Bounds on the spin states of a linear bridge between two e_g¹ ions

The cluster has five orbitals and four electrons, with model parameters in eV:
- ion A: orbitals z² and x²−y² at ε = −1; U = 8, J = 1
- ligand L: orbital z at ε = −3; U = 3
- ion B: orbitals z² and x²−y² at ε = −1; U = 8, J = 1
Each atom has Σ εᵢnᵢ + U Σ nᵢ↑nᵢ↓, plus Kanamori's (U − 5J/2)nᵢnⱼ − 2J Sᵢ·Sⱼ + J(c†ᵢ↑c†ᵢ↓cⱼ↓cⱼ↑ + h.c.) for each pair of its orbitals. The hopping −t Σσ (c†ᵢσ cⱼσ + h.c.) has t = 1 for A(z²)–L(z) and B(z²)–L(z).

E(S) is this finite model's lowest energy with total spin S, measured from −5 eV, the rounded minimum without hopping. Which spin is lowest, and how much of the Hilbert space does a proof need?

Bounds are rounded outwards (lower ones down, upper ones up, after a tiny safety margin that can shift even round values). Unless stated otherwise, differences and percentages come from the printed numbers, and those marked ≤ are rounded up.

Write n(s) for an atom with n electrons and spin s. The atomic multiplets used below are
- A: 1(1/2) at −1; 2(1) at 3; 2(0) at 5; 3(1/2) at 16
- L: 0(0) at 0; 1(1/2) at −3; 2(0) at −3
- B: 1(1/2) at −1; 2(1) at 3; 2(0) at 5

Sort the states of spin S into classes by the multiplet on each atom, merging classes that differ by a symmetry of the bond pattern. If a state's parts have lengths xₖ, then ⟨H⟩ ≥ Σ fₖxₖ² − 2Σ τₖₗxₖxₗ, where fₖ is class k's atomic energy and τₖₗ, for l < k, is the norm of the hopping between two classes. So this comparison matrix's lowest eigenvalue bounds E(S) from below. H also conserves the parity of the electron count in each of {A(z²), L(z), B(z²)}, A(x²−y²) and B(x²−y²), so each parity sector can have its own matrix, and E(S) is at least the least of their bounds. Numerically a lowest state lies in (even, odd, odd) for S = 0 and 1. There the matrix has six classes for S = 0 and six classes for S = 1.

class | A L B | f | τ to earlier rows, S = 0 | τ to earlier rows, S = 1 | x² at the bound, S = 0 | true weight
1 | 1(1/2) 2(0) 1(1/2) | 0 | – | – | 0.854 | 0.854
2 | 2(1) 1(1/2) 1(1/2) | 4 | 1.73 to 1 | 1.73 to 1 | 0.123 | 0.123
3 | 2(0) 1(1/2) 1(1/2) | 6 | 1.00 to 1 | 1.00 to 1 | 0.020 | 0.020
4 | 2(1) 0(0) 2(1) | 11 | 1.41 to 2 | 1.41 to 2 | 0.002 | 0.002
5 | 2(1) 0(0) 2(0) | 13 | no such state | 1.00 to 2, 1.00 to 3 | – | –
6 | 2(0) 0(0) 2(0) | 15 | 1.41 to 3 | no such state | 0.0002 | 0.0002
7 | 3(1/2) 0(0) 1(1/2) | 20 | 1.22 to 2, 0.707 to 3 | 1.22 to 2, 0.707 to 3 | 0.0006 | 0.0006

With their entries unrounded, the matrices' lowest eigenvalues are at least −0.811373 and −0.826644. Next, keep all states below a cut in f. Alone they give an upper bound. Keeping their coupling to the rest, whose own block is replaced by floors from its comparison matrix, gives a lower bound. For S = 0 the cuts keep 4, 8, 26 and 31 of 50 states. The last row is a verified diagonalization, and the others took 0.1 s in all.

method | E(0) | E(1)
classes by charge alone | ≥ −0.94058 | ≥ −0.94068
classes by multiplet | ≥ −0.92387 | ≥ −0.98409
classes by multiplet and parity | ≥ −0.81138 | ≥ −0.82665
cut at 1 eV | [−0.812, 0.001] | [−0.827, 0.001]
cut at 6 eV | [−0.812, −0.645] | [−0.812, −0.645]
cut at 10 eV | [−0.81138, −0.77575] | [−0.81048, −0.77575]
cut at 16 eV | [−0.81138, −0.79804] | [−0.81048, −0.79716]
all states | [−0.811373, −0.811372] | [−0.810474, −0.810473]

For S = 0 the multiplet bound in the sector shown is tight to 10⁻⁶ eV before rounding. Finer classes needn't help: for S = 1, splitting the charge classes by multiplet lowers the bound. The ground state is a singlet, as the same diagonalization puts the spins not shown at or above 3.725 eV, and the triplet is 0.898 to 0.900 meV higher. Given its upper bound, the rows down to the cut at 10 eV already exclude the other spin shown. Comparing the bounds by multiplet and parity with each other would wrongly favour S = 1.

With every hopping scaled, the bound by multiplet and parity and a numerical eigenvector give these brackets.

factor | E(0) | E(1) | width/|E(0)|
0.25 | [−0.05677, −0.05676] | [−0.05686, −0.05675] | ≤0.02%
0.5 | [−0.22118, −0.22117] | [−0.2225, −0.2210] | ≤0.01%
1.5 | [−1.64216, −1.64215] | [−1.695, −1.639] | ≤0.01%
2 | [−2.62188, −2.62187] | [−2.736, −2.617] | ≤0.01%